Order of two Bloch levels at k = (0, 0, 1/2) in a base-centred orthorhombic lattice with space group C222

A particle in the infinite continuum has H = −∇² + V, with

V = −0.2 C₁ − 0.3 C₂ − 0.3 C₃
C₁ = cos z
C₂ = cos x cos y
C₃ = sin x sin y sin z

The coordinates are the phases bᵢ·r of the conventional cell's reciprocal basis, so ∇² = ∂x² + 1.5∂y² + 2∂z², with energies in units of ħ²b₁²/2m. Reciprocal vectors G = (h, j, l) have integer entries with h + j even, and |G|² = h² + 1.5j² + 2l².

At Bloch vector k = (0, 0, 1/2), sector A is even under (x, y, z) → (−x, y, −z) and (−x, −y, z). Sector B is even under (−x, −y, z), and odd under (−x, y, −z). Bound their lowest levels, E_A and E_B, and Δ = E_B − E_A.

Bounds are rounded outwards (lower ones down, upper ones up). Percentages, and bounds on Δ for this V, come from the printed numbers.

Term by term V ≥ −(0.2×1 + 0.3×1 + 0.3×1) = −0.8, and subdividing the cell proves V ≥ v = −0.501.

Sector A has symmetrized waves of kinetic energy 0.5, 3, 3, …, of which eleven are needed.

function | kinetic energy t | mean square
f₁ = cos(z/2) | 0.5 | 1/2
f₂ = cos x cos y cos(z/2) | 3 | 1/8
f₃ = sin x sin y sin(z/2) | 3 | 1/8
f₄ = cos 2x cos(z/2) | 4.5 | 1/4
f₅ = cos(3z/2) | 4.5 | 1/2
f₆ = cos 2y cos(z/2) | 6.5 | 1/4
f₇ = cos x cos y cos(3z/2) | 7 | 1/8
f₈ = sin x sin y sin(3z/2) | 7 | 1/8
f₉ = cos 2x cos 2y cos(z/2) | 10.5 | 1/8
f₁₀ = sin 2x sin 2y sin(z/2) | 10.5 | 1/8
f₁₁ = sin 2x sin 2y sin(3z/2) | 14.5 | 1/8

C₁f₁ = (1/2) f₁ + (1/2) f₅
C₂f₁ = f₂
C₃f₁ = (1/2) f₃ + (1/2) f₈
Vf₁ = −0.1 f₁ − 0.3 f₂ − 0.15 f₃ − 0.1 f₅ − 0.15 f₈
C₁f₂ = (1/2) f₂ + (1/2) f₇
C₂f₂ = (1/4) f₁ + (1/4) f₄ + (1/4) f₆ + (1/4) f₉
C₃f₂ = (1/8) f₁₀ + (1/8) f₁₁
Vf₂ = −0.075 f₁ − 0.1 f₂ − 0.075 f₄ − 0.075 f₆ − 0.1 f₇ − 0.075 f₉ − 0.0375 f₁₀ − 0.0375 f₁₁

So f₁ has energy θ = 0.5 − 0.1 = 0.4, and squared couplings (after normalization) w₂ = 0.3²/4 = 0.0225, w₃ = 0.15²/4 = 0.005625, w₅ = 0.1² = 0.01 and w₈ = 0.15²/4 = 0.005625. Orthogonal to f₁ and f₂, H ≥ t + v ≥ 3 − 0.501 = 2.499. So E = 0.3846 is a lower bound if the Schur complement of H − E on f₁ and f₂ is nonnegative. Each other function lowers that by at most the product of its couplings over t + v − E, which leaves 1/2 × [[a, b], [b, c]], with
a = 0.0154 − 0.005625/2.1144 − 0.01/3.6144 − 0.005625/6.1144 ≥ 0.00905
c = 0.62885 − 0.0028125/3.6144 − 0.0028125/5.6144 − 0.0025/6.1144 − (9/5120)/9.6144 − (9/25600)/13.6144 ≥ 0.62695
b = −0.075
As a > 0 and ac ≥ b², E_A ≥ 0.3846. From above, f₁ + u f₂ has energy (0.4 − 0.15 u + 0.725 u²)/(1 + 0.25 u²), and u = 0.12 gives E_A ≤ 0.3911.

Sector B starts at t = 0.5, 3, 3, …, of which eleven are needed.

function | t | mean square
g₁ = sin(z/2) | 0.5 | 1/2
g₂ = sin x sin y cos(z/2) | 3 | 1/8
g₃ = cos x cos y sin(z/2) | 3 | 1/8
g₄ = cos 2x sin(z/2) | 4.5 | 1/4
g₅ = sin(3z/2) | 4.5 | 1/2
g₆ = cos 2y sin(z/2) | 6.5 | 1/4
g₇ = sin x sin y cos(3z/2) | 7 | 1/8
g₈ = cos x cos y sin(3z/2) | 7 | 1/8
g₉ = sin 2x sin 2y cos(z/2) | 10.5 | 1/8
g₁₀ = cos 2x cos 2y sin(z/2) | 10.5 | 1/8
g₁₁ = sin 2x sin 2y cos(3z/2) | 14.5 | 1/8

C₁g₁ = −(1/2) g₁ + (1/2) g₅
C₂g₁ = g₃
C₃g₁ = (1/2) g₂ − (1/2) g₇
Vg₁ = 0.1 g₁ − 0.15 g₂ − 0.3 g₃ − 0.1 g₅ + 0.15 g₇
C₁g₃ = −(1/2) g₃ + (1/2) g₈
C₂g₃ = (1/4) g₁ + (1/4) g₄ + (1/4) g₆ + (1/4) g₁₀
C₃g₃ = (1/8) g₉ − (1/8) g₁₁
Vg₃ = −0.075 g₁ + 0.1 g₃ − 0.075 g₄ − 0.075 g₆ − 0.1 g₈ − 0.0375 g₉ − 0.075 g₁₀ + 0.0375 g₁₁

Here θ = 0.5 + 0.1 = 0.6, and w₂ = 0.15²/4 = 0.005625, w₃ = 0.3²/4 = 0.0225, w₅ = 0.1² = 0.01 and w₇ = 0.15²/4 = 0.005625. Keeping g₁ and g₃, with E = 0.5842 below 3 − 0.501:
a = 0.0158 − 0.005625/1.9148 − 0.01/3.4148 − 0.005625/5.9148 ≥ 0.00898
c = 0.62895 − 0.0028125/3.4148 − 0.0028125/5.4148 − 0.0025/5.9148 − (9/5120)/9.4148 − (9/25600)/13.4148 ≥ 0.62697
b = −0.075
As a > 0 and ac ≥ b², E_B ≥ 0.5842. From above, g₁ + u g₃ has energy (0.6 − 0.15 u + 0.775 u²)/(1 + 0.25 u²), and u = 0.12 gives E_B ≤ 0.5911.

So far 0.1931 ≤ Δ ≤ 0.2065, which already puts A lower. Now let P project on a sector's n functions of least kinetic energy, listed above or not. Ritz's upper bound ignores the rest. Schur's lower bound keeps the couplings to them, but lowers V to −0.501 among them. Aronszajn's lowers W = V + 0.501 ≥ 0 to WP(PWP)⁻¹PW, and also bounds the second level, which Temple's inequality needs.

sector | n | Ritz (upper) | Schur | Aronszajn | Temple | (upper − best lower)/splitting | time
A | 1 | 0.400 | 0.383 | 0.383 | 0.379 | 8.5% | 4 ms
A | 3 | 0.3890 | 0.3853 | 0.3853 | 0.3826 | 1.9% | 4 ms
A | 8 | 0.3857123 | 0.3857043 | 0.3857044 | 0.3856797 | 0.0040% | 4 ms
A | 23 | 0.38570477 | 0.38570470 | 0.38570470 | 0.38570435 | 3.5×10⁻⁵% | 5 ms
B | 1 | 0.600 | 0.581 | 0.582 | 0.576 | 9.0% | 4 ms
B | 3 | 0.5887 | 0.5846 | 0.5846 | 0.5817 | 2.1% | 4 ms
B | 8 | 0.5851184 | 0.5851095 | 0.5851096 | 0.5850797 | 0.0044% | 4 ms
B | 23 | 0.58511008 | 0.58511002 | 0.58511002 | 0.58510970 | 3.0×10⁻⁵% | 5 ms

Hence 0.19940525 ≤ Δ ≤ 0.19940538, and A is lower. Among all the levels at this k (uncertified), E_A is band 1 and E_B is band 2.

First-order perturbation theory gives Δ = 0.2. Second order gives 0.4 − 0.028125/2.5 − 0.01/4 − 0.005625/6.5 ≈ 0.38538 for A, which is provably too low, by about 0.16% of |Δ|. For B it gives 0.6 − 0.028125/2.5 − 0.01/4 − 0.005625/6.5 ≈ 0.58538, which is provably too high, by about 0.14% of |Δ|.

With λV in place of V, second order predicts Δ ≈ 0.2 λ.

λ | predicted | certified Δ
−1 | −0.200 | [−0.200, −0.199]
0.25 | 0.0500 | [0.0499, 0.0500]
0.5 | 0.100 | [0.0999, 0.1000]
1 | 0.200 | [0.199, 0.200]
2 | 0.400 | [0.395, 0.396]
4 | 0.800 | [0.764, 0.765]